Magnetization curves of an Ising model on the three-layer fcc(100) film, with J₁, J₁′, J₁″ and J₂

The infinite three-layer fcc(100) film consists of the integer points (x, y, z) with x + y + z even and z = 0, 2 (type A) or 1 (type B), with metric R² = x² + y² + z². Each site has a spin σ = ±1, and H = Σ J σᵢσⱼ, counting each pair once, with couplings labelled by symmetry class.

class | R² | example | pairs per site
1 | 2 | (0,0,0) to (1,0,1), A–B | 8/3
1′ | 2 | (0,0,0) to (1,1,0), A–A | 4/3
1″ | 2 | (1,0,1) to (0,1,1), B–B | 2/3
2 | 4 | (0,0,0) to (2,0,0), A–A, Δz = 0 | 4/3

Bound the least energy per site E₀ at each magnetization M from 0 to 1, for (J₁, J₁′, J₁″, J₂) = (8, 1, −7, 3), (4, 2, 4, 1) and (12, 10, 5, 2).

With spatial averages M = ⟨σ⟩ and C = ⟨σᵢσⱼ⟩, the energy per site is E = (8/3)J₁C₁ + (4/3)J₁′C₁′ + (2/3)J₁″C₁″ + (4/3)J₂C₂. An inequality that holds in every state of a small cluster can be averaged over all the cluster's symmetry images. That makes it a linear constraint on these moments in any configuration, periodic or not. Below, a, b, c, … are the values on a cluster's sites, in order, and brackets give the classes of their pairs. Coexisting domains of two structures attain the chord between their points (M, E). Kanamori's method proves a chord to be E₀ by writing E minus the chord as a sum of nonnegative terms. Overall M = (2M_A + M_B)/3.

For (8, 1, −7, 3), E = (64/3)C₁ + (4/3)C₁′ − (14/3)C₁″ + 4C₂. A search of periodic cells suggests these structures, with moments (M_A, M_B, C₁, C₁′, C₁″, C₂):
I: σ = −1 on type A and σ = +1 on type B; (−1, 1, −1, 1, 1, 1); M = −1/3, E = −62/3
II: σ = +1 on type A and σ = −1 on type B; (1, −1, −1, 1, 1, 1); M = 1/3, E = −62/3
III: σ = +1 everywhere; (1, 1, 1, 1, 1, 1); M = 1, E = 22

On the right triangle a (0,0,0), b (2,0,0), c (1,1,0) [types AAA; ac, bc in class 1′; ab in 2], ⟨(a+b−c)²⟩ = 3 − 4C₁′ + 2C₂ ≥ 1, as the sum is odd, so L₁ = 1 − 2C₁′ + C₂ ≥ 0.
On the equilateral triangle a (0,0,0), b (1,1,0), c (1,0,1) [types AAB; ac, bc in 1; ab in 1′], (a+b+c)² ≥ 1 gives L₂ = 1 + 2C₁ + C₁′ ≥ 0.
Chord I–II is exact, as E + 62/3 = 4L₁ + (28/3)L₂ + (8/3)(1 + C₁) + (14/3)(1 − C₁″) ≥ 0.
On (0,0,0), (1,1,0) [types AA; in class 1′], L₃ = ⟨(1−a)(1−b)⟩ = 1 − 2M_A + C₁′ ≥ 0.
On (0,0,0), (1,0,1) [types AB; in class 1], L₄ = ⟨(1−a)(1−b)⟩ = 1 − M_A − M_B + C₁ ≥ 0.
Chord II–III is exact, as E − (64M − 42) = 4L₁ + (28/3)L₃ + (64/3)L₄ + (8/3)(1 − M_A) + (14/3)(1 − C₁″) ≥ 0.

So in a field, with energy E − hM, M = 1/3 for 0 < h < 64 and M = 1 for h > 64. A linear program at fixed M also bounds E₀, starting from the range that the one-site moments leave each term alone (Fréchet's inequalities). At the M of II these already give E₀ ≥ −62/3, which it attains. The L add nothing there.

For (4, 2, 4, 1), E = (32/3)C₁ + (8/3)C₁′ + (8/3)C₁″ + (4/3)C₂. The candidates are:
IV: σ = −1 only where 2x + y ≡ 0, 1 mod 4 (12-site cell); (0, 0, −1/2, 0, 0, 0); M = 0, E = −16/3
II: M = 1/3, E = −4
V: σ = −1 only where 2x + z ≡ 1 mod 4 (6-site cell); (1, 0, 0, 1, −1, 1); M = 2/3, E = 4/3
III: M = 1, E = 52/3

On (0,0,0), (1,0,1), (0,1,1) [types ABB; ab, ac in 1; bc in 1″], (a+b+c)² ≥ 1 gives L₅ = 1 + 2C₁ + C₁″ ≥ 0.
On a (1,−1,0), b (0,0,0), c (2,0,0), d (1,1,0), e (1,0,1) [types AAAAB; ae, be, ce, de in 1; ab, ac, bd, cd in 1′; ad, bc in 2], ⟨(a+b+c+d+2e−1)²⟩ = 9 − 8M_A − 4M_B + 16C₁ + 8C₁′ + 4C₂ ≥ 1, so L₆ = 2 − 2M_A − M_B + 4C₁ + 2C₁′ + C₂ ≥ 0.
Chord IV–II is exact, as E − (4M − 16/3) = (8/3)L₅ + (4/3)L₆ ≥ 0.
On the regular tetrahedron a (0,0,0), b (1,1,0), c (1,0,1), d (0,1,1) [types AABB; ac, ad, bc, bd in 1; ab in 1′; cd in 1″], ⟨(a+b+c+d−1)²⟩ = 5 − 4M_A − 4M_B + 8C₁ + 2C₁′ + 2C₁″ ≥ 1, so L₇ = 2 − 2M_A − 2M_B + 4C₁ + C₁′ + C₁″ ≥ 0.
Chord II–V is exact, as E − (16M − 28/3) = (4/3)L₁ + (8/3)L₃ + (8/3)L₇ ≥ 0.
On (1,0,1), (0,1,1) [types BB; in class 1″], L₈ = ⟨(1−a)(1−b)⟩ = 1 − 2M_B + C₁″ ≥ 0.
Chord V–III is exact, as E − (48M − 92/3) = (4/3)L₁ + (16/3)L₃ + (32/3)L₄ + (8/3)L₈ + (32/3)(1 − M_A) ≥ 0.
So M = 0 for 0 < h < 4, M = 1/3 for 4 < h < 16, M = 2/3 for 16 < h < 48 and M = 1 for h > 48.

For (12, 10, 5, 2), E = 32C₁ + (40/3)C₁′ + (10/3)C₁″ + (8/3)C₂. The candidates are:
IV: M = 0, E = −16
VI: σ = −1 only where 3x + y ≡ 0, 1, 5 mod 6 (9-site cell); (1/3, −1/3, −1/3, −1/3, −1/3, 1/3); M = 1/9, E = −46/3
II: M = 1/3, E = −38/3
V: M = 2/3, E = 38/3
III: M = 1, E = 154/3

On the sites of L₆, ⟨(a+b+c+d+e)²⟩ = 5 + 8C₁ + 8C₁′ + 4C₂ ≥ 1, so L₉ = 1 + 2C₁ + 2C₁′ + C₂ ≥ 0.
Chord IV–VI is exact, as E − (6M − 16) = 8L₂ + (10/3)L₅ + 2L₆ + (2/3)L₉ ≥ 0.
Chord VI–II is exact, as E − (12M − 50/3) = (20/3)L₂ + (2/3)L₃ + (8/3)L₅ + (8/3)L₆ + (2/3)L₇ ≥ 0.
On (0,0,0), (2,0,0) [types AA; in class 2], L₁₀ = ⟨(1−a)(1−b)⟩ = 1 − 2M_A + C₂ ≥ 0.
Chord II–V is exact, as E − (76M − 38) = 10L₃ + (56/3)L₄ + (10/3)L₇ + (8/3)L₁₀ ≥ 0.
Chord V–III is exact, as E − (116M − 194/3) = (8/3)L₁ + (56/3)L₃ + 32L₄ + (10/3)L₈ + 8(1 − M_A) ≥ 0.
So M = 0 for 0 < h < 6, M = 1/9 for 6 < h < 12, M = 1/3 for 12 < h < 76, M = 2/3 for 76 < h < 116 and M = 1 for h > 116. At M = 1/3 the linear program's bound, with Fréchet's inequalities always kept, drops from −38/3 to −122/9 without L₇. No other single L matters there.

The searches whose results were kept took 0.02 s, with candidate clusters and inequalities already listed.